Ising model on the maple-leaf lattice, with J₁, J₁′, J₁″, W₁, W₂ and h

The infinite maple-leaf lattice consists of the integer points (x, y) with x + 3y not divisible by 7, with metric R² = x² + xy + y². Each site has a spin σ = ±1, and H = Σ J σᵢσⱼ + Σ W σᵢσⱼσₖ − Σ h σᵢ, counting each pair once, with couplings labelled by symmetry class. W₁ acts on every image of the equilateral triangle (1,0), (0,1), (1,1) (1 per site). W₂ acts on every image of the equilateral triangle (1,0), (2,0), (1,1) (1/3 per site).

class | R² | example | pairs per site
1 | 1 | (1,0) to (2,0) | 1
1′ | 1 | (1,0) to (0,1) | 1
1″ | 1 | (0,1) to (1,1) | 1/2

Bound the ground-state energy per site, E₀, for (J₁, J₁′, J₁″, W₁, W₂, h) = (6, −3, 3, 2, −1, 8), (10, −9, −11, −1, −5, 3) and (5, 5, 1, 1, −3, 2).

With spatial averages M = ⟨σ⟩, C = ⟨σᵢσⱼ⟩ and T = ⟨σᵢσⱼσₖ⟩, the energy per site is E = J₁C₁ + J₁′C₁′ + (1/2)J₁″C₁″ + W₁T₁ + (1/3)W₂T₂ − hM. An inequality that holds in every state of a small cluster can be averaged over all the cluster's symmetry images. That makes it a linear constraint on these moments in any configuration, periodic or not. Below, a, b, c, … are the values on a cluster's sites, in order, and brackets give the classes of their pairs. Each step adds a constraint that the last optimum violates, and minimizes E again. The steps were picked from a wider search, with the final certificate known.

For (6, −3, 3, 2, −1, 8), E = −8M + 6C₁ − 3C₁′ + (3/2)C₁″ + 2T₁ − (1/3)T₂. Term by term, E ≥ −125/6 at the moments (M, C₁, C₁′, C₁″, T₁, T₂) = (1, −1, 1, −1, −1, 1).
On the pair a (1,0), b (2,0) [in class 1], L₁ = ⟨(1−a)(1−b)⟩ = 1 − 2M + C₁ ≥ 0. It was −2 at the last optimum; now linear programming gives E ≥ −77/6 at (0, −1, 1, −1, −1, 1).
On the equilateral triangle a (1,0), b (2,0), c (1,1) [all pairs in class 1], ⟨(a+b+c)²⟩ = 3 + 6C₁ ≥ 1, as the sum is odd, so L₂ = 1 + 3C₁ ≥ 0. It was −2; now E ≥ −23/2 at (1/3, −1/3, 1, −1, −1, 1).
On (0,1), (1,1) [in class 1″], L₃ = ⟨(1−a)(1−b)⟩ = 1 − 2M + C₁″ ≥ 0. It was −2/3; now E ≥ −21/2 at (1/3, −1/3, 1, −1/3, −1, 1).
On (1,0), (0,1), (1,1) [ac in class 1; ab in 1′; bc in 1″; abc in T₁], L₄ = ⟨(1−a)(1+b)(1−c)⟩ = 1 − M + C₁ − C₁′ − C₁″ + T₁ ≥ 0. It was −4/3; now E ≥ −49/6 at (0, −1/3, 1, −1, −2/3, 1).
On (1,0), (0,1), (1,1) [ac in 1; ab in 1′; bc in 1″], (b+c−a)² ≥ 1 gives L₅ = 1 − C₁ − C₁′ + C₁″ ≥ 0. It was −2/3; now E ≥ −47/6 at (1/3, −1/3, 1, −1/3, 1/3, 1).
On (1,0), (2,0), (1,1) [all pairs in class 1; abc in T₂], L₆ = ⟨(1−a)(1−b)(1−c)⟩ = 1 − 3M + 3C₁ − T₂ ≥ 0. It was −2; now E ≥ −43/6 at (1/3, −1/3, 1, −1/3, 1/3, −1).
The certificate is E + 43/6 = (4/3)L₂ + (5/2)L₃ + 2L₄ + L₅ + (1/3)L₆, in which no term is negative. From above, a search of periodic cells suggests σ = −1 only where x − 4y ≡ 1, 4, 5, 16, 17, 20 mod 21 (18-site cell). Per cell 12 of 18, 0 of 18 and 6 of 9 pairs are antiparallel, which matches the optimum, so E₀ = −43/6.
Relative to the ordering energy (a uniformly random configuration’s energy minus this one’s), 43/6, the gap went 191%, 79%, 60%, 47%, 14%, 9.3%, 0, and dropping one constraint reopens it to 19% (L₂), 23% (L₃), 37% (L₄), 9.3% (L₅) or 9.3% (L₆). For general couplings the multipliers are (2J₁ + J₁″ + W₁ + W₂ − h)/6 on L₂, (W₂ + h − W₁)/2 on L₃, W₁ on L₄, (J₁″ + 3W₁ − W₂ − h)/2 on L₅, −W₂/3 on L₆ and (W₂ + h − 2J₁′ − J₁″ − 5W₁)/2 on (1 − C₁′). Varying W₂ alone, the proof holds for −1 ≤ W₂ ≤ 0.

For (10, −9, −11, −1, −5, 3), E = −3M + 10C₁ − 9C₁′ − (11/2)C₁″ − T₁ − (5/3)T₂. With L₁ to L₆, E ≥ −39/2 at (−1/3, −1/3, 1, 1, 1, 1).
On the sites of L₅, (a−b+c)² ≥ 1 gives L₇ = 1 + C₁ − C₁′ − C₁″ ≥ 0. It was −4/3; now E ≥ −73/6 at (−1/3, −1/3, 1, −1/3, 1, 1).
On the sites of L₄, L₈ = ⟨(1−a)(1+b)(1+c)⟩ = 1 + M − C₁ − C₁′ + C₁″ − T₁ ≥ 0. It was −4/3; now E ≥ −65/6 at (−1/3, −1/3, 1, −1/3, −1/3, 1).
The certificate is E + 65/6 = (1/6)L₂ + (4/3)L₆ + (13/2)L₇ + L₈ + (3/2)(1 − C₁′) + (1/3)(1 − T₂). Take σ = +1 only where x − 4y ≡ 1, 4, 5, 16, 17, 20 mod 21 (18-site cell). Per cell 12 of 18, 0 of 18 and 6 of 9 pairs are antiparallel, which matches the optimum, so E₀ = −65/6.
Relative to the ordering energy, 65/6, the gap went 80%, 12%, 0, and dropping one constraint reopens it to 3.1% (L₂), 25% (L₆), 80% (L₇) or 12% (L₈). As C₁″ = −1/3 + (1/3)L₂ − L₇ + (1 − C₁′), any configuration within ε of E₀ has −1/3 − (2/13)ε ≤ C₁″ ≤ −1/3 + 2ε.

For (5, 5, 1, 1, −3, 2), E = −2M + 5C₁ + 5C₁′ + (1/2)C₁″ + T₁ − T₂. With L₁ to L₈, E ≥ −17/2 at (−1/3, −1/3, −1, −1, −1, 1).
On the sites of L₅, (a+b+c)² ≥ 1 gives L₉ = 1 + C₁ + C₁′ + C₁″ ≥ 0. It was −4/3; now E ≥ −47/6 at (−1/3, −1/3, −1, 1/3, −1, 1).
On the sites of L₄, L₁₀ = ⟨(1−a)(1−b)(1+c)⟩ = 1 − M − C₁ + C₁′ − C₁″ + T₁ ≥ 0. It was −2/3; now E ≥ −43/6 at (−1/3, −1/3, −1, 1/3, −1/3, 1).
On (1,0), (0,1) [in class 1′], L₁₁ = ⟨(1+a)(1+b)⟩ = 1 + 2M + C₁′ ≥ 0. It was −2/3; now E ≥ −13/2 at (0, −1/3, −1, 1/3, 0, 0).
The certificate is E + 13/2 = (1/2)L₂ + L₆ + (3/2)L₉ + L₁₀ + L₁₁ + (3/2)(1 + C₁′). Take σ = −1 only where 2x − y ≡ 1, 2, 5, 6, 10, 11 mod 14 (12-site cell). Per cell 8 of 12, 12 of 12 and 2 of 6 pairs are antiparallel, which matches the optimum, so E₀ = −13/2.
Relative to the ordering energy, 13/2, the gap went 31%, 21%, 10%, 0, and dropping one constraint reopens it to 7.7% (L₂), 21% (L₆), 26% (L₉), 15% (L₁₀) or 10% (L₁₁). The simpler choice of σ = +1 only where 2x − y ≡ 1, 6 mod 7 (6-site cell) has moments (−1/3, −1/3, −1/3, 1, −1/3, 1), so the certificate's nonzero terms are L₉ = 4/3 and 1 + C₁′ = 2/3, and it lies (3/2)·(4/3) + (3/2)·(2/3) = 3 above the lower bound.

The searches whose results were kept took 0.05 s, with candidate clusters and inequalities already listed.